Testing the harmonic approximation for a well between two plateaus

(a) A particle on the line has H = −d²/dx² + V with V = 36 tanh⁴x − 4 tanh³x (ħ²/2m = 1). E₀ is its lowest energy. Let C be the estimate of E₀ from the harmonic approximation at the minimum of V. Prove or refute the claim E₀ ≥ C.
(b) As in (a), with V = 36 tanh⁴x − 9 tanh³x.

Bounds are rounded outwards (lower ones down, upper ones up), and in the proof C is rounded towards E₀. Gaps and percentages come from the rounded numbers as printed.

(a) Put t = tanh x ∈ (−1, 1), so that t′ = 1 − t² and V = 36t⁴ − 4t³, which tends to 40 on the left and 32 on the right.

V has its least value −1/1728 at t = 1/12, where its second derivative in x is 20449/20736. So C = −1/1728 + √(20449/41472) < 0.702.

For real W(x), integrating ‖ψ′ + Wψ‖² by parts gives H = A†A + U, with A = d/dx + W and U = V + W′ − W². As A†A ≥ 0, E₀ ≥ inf U, and a number lies under U if the difference can be written with no negative term. With W = at, U = 36t⁴ − 4t³ − (a² + a)t² + a, and inf U is largest near a = 2.58. For W = 3t,
  W′ = 3 − 3t² and W² = 9t²
  U = 36t⁴ − 4t³ − 12t² + 3
  U − 5/3 = 36t⁴ − 4t³ − 12t² + 4/3 = (t + 2/5)²[36(t − 41/90)² + 2/225] + (t − 46/125)² + 52/46875 ≥ 0
so E₀ ≥ 5/3 > 1.666. That exceeds C, so the claim is true here.

Upper bound. The mean energy of any trial state is at least E₀. Take ψ = φ = e^(x/4) sech⁴x, so that ψ′/φ = 1/4 − 4t. Averaging over the normalized φ², (n + 8)⟨tⁿ⁺¹⟩ = n⟨tⁿ⁻¹⟩ + (1/2)⟨tⁿ⟩, so ⟨t⟩ = 1/16, ⟨t²⟩ = 11/96, ⟨t³⟩ = 7/384 and ⟨t⁴⟩ = 271/8448. Then
  kinetic = ⟨16t² − 2t + 1/16⟩ = 11/6 − 1/8 + 1/16 = 85/48
  potential = ⟨36t⁴ − 4t³⟩ = 813/704 − 7/96 = 2285/2112
and E₀ ≤ 85/48 + 2285/2112 = 6025/2112 < 2.853.

So 1.666 ≤ E₀ ≤ 2.853, a gap of 42% of the zero-point energy (2.80). Numerically (uncertified) E₀ ≈ 2.8034. On the same scale the lower bound misses it by 41%, and the upper by 1.8%. C ≈ 0.7016 lies below the numerical E₀ by 75% of that scale.

(b) Put t = tanh x ∈ (−1, 1), so that t′ = 1 − t² and V = 36t⁴ − 9t³, which tends to 45 on the left and 27 on the right.

V has its least value −243/16384 at t = 3/16, where its second derivative in x is 4941729/1048576. So C = −243/16384 + √(4941729/2097152) < 1.53.

With W = bt³ + at, U = −b²t⁶ + (−2ab − 3b + 36)t⁴ − 9t³ + (−a² − a + 3b)t² + a, and inf U is largest near a = 2.20 and b = 2.78. For W = 3t³ + 2t,
  W′ = −9t⁴ + 7t² + 2 and W² = 9t⁶ + 12t⁴ + 4t²
  U = −9t⁶ + 15t⁴ − 9t³ + 3t² + 2
  U − 2 = −9t⁶ + 15t⁴ − 9t³ + 3t² = t²(1 − t)[(t − 1/4)²(9t + 27/2) + (3t/16 + 69/32)] ≥ 0
so E₀ ≥ 2. That exceeds C, so the claim is true here.

Upper bound. Take ψ = φ = e^(x/3) sech⁴x, so that ψ′/φ = 1/3 − 4t. Averaging over the normalized φ², (n + 8)⟨tⁿ⁺¹⟩ = n⟨tⁿ⁻¹⟩ + (2/3)⟨tⁿ⟩, so ⟨t⟩ = 1/12, ⟨t²⟩ = 19/162, ⟨t³⟩ = 119/4860 and ⟨t⁴⟩ = 122/3645. Then
  kinetic = ⟨16t² − 8t/3 + 1/9⟩ = 152/81 − 2/9 + 1/9 = 143/81
  potential = ⟨36t⁴ − 9t³⟩ = 488/405 − 119/540 = 319/324
and E₀ ≤ 143/81 + 319/324 = 11/4 = 2.75.

So 2.00 ≤ E₀ ≤ 2.75, a gap of 28% of the zero-point energy (2.72). Numerically (uncertified) E₀ ≈ 2.701. On the same scale the lower bound misses it by 26%, and the upper by 1.8%. C ≈ 1.520 lies below the numerical E₀ by 43% of that scale.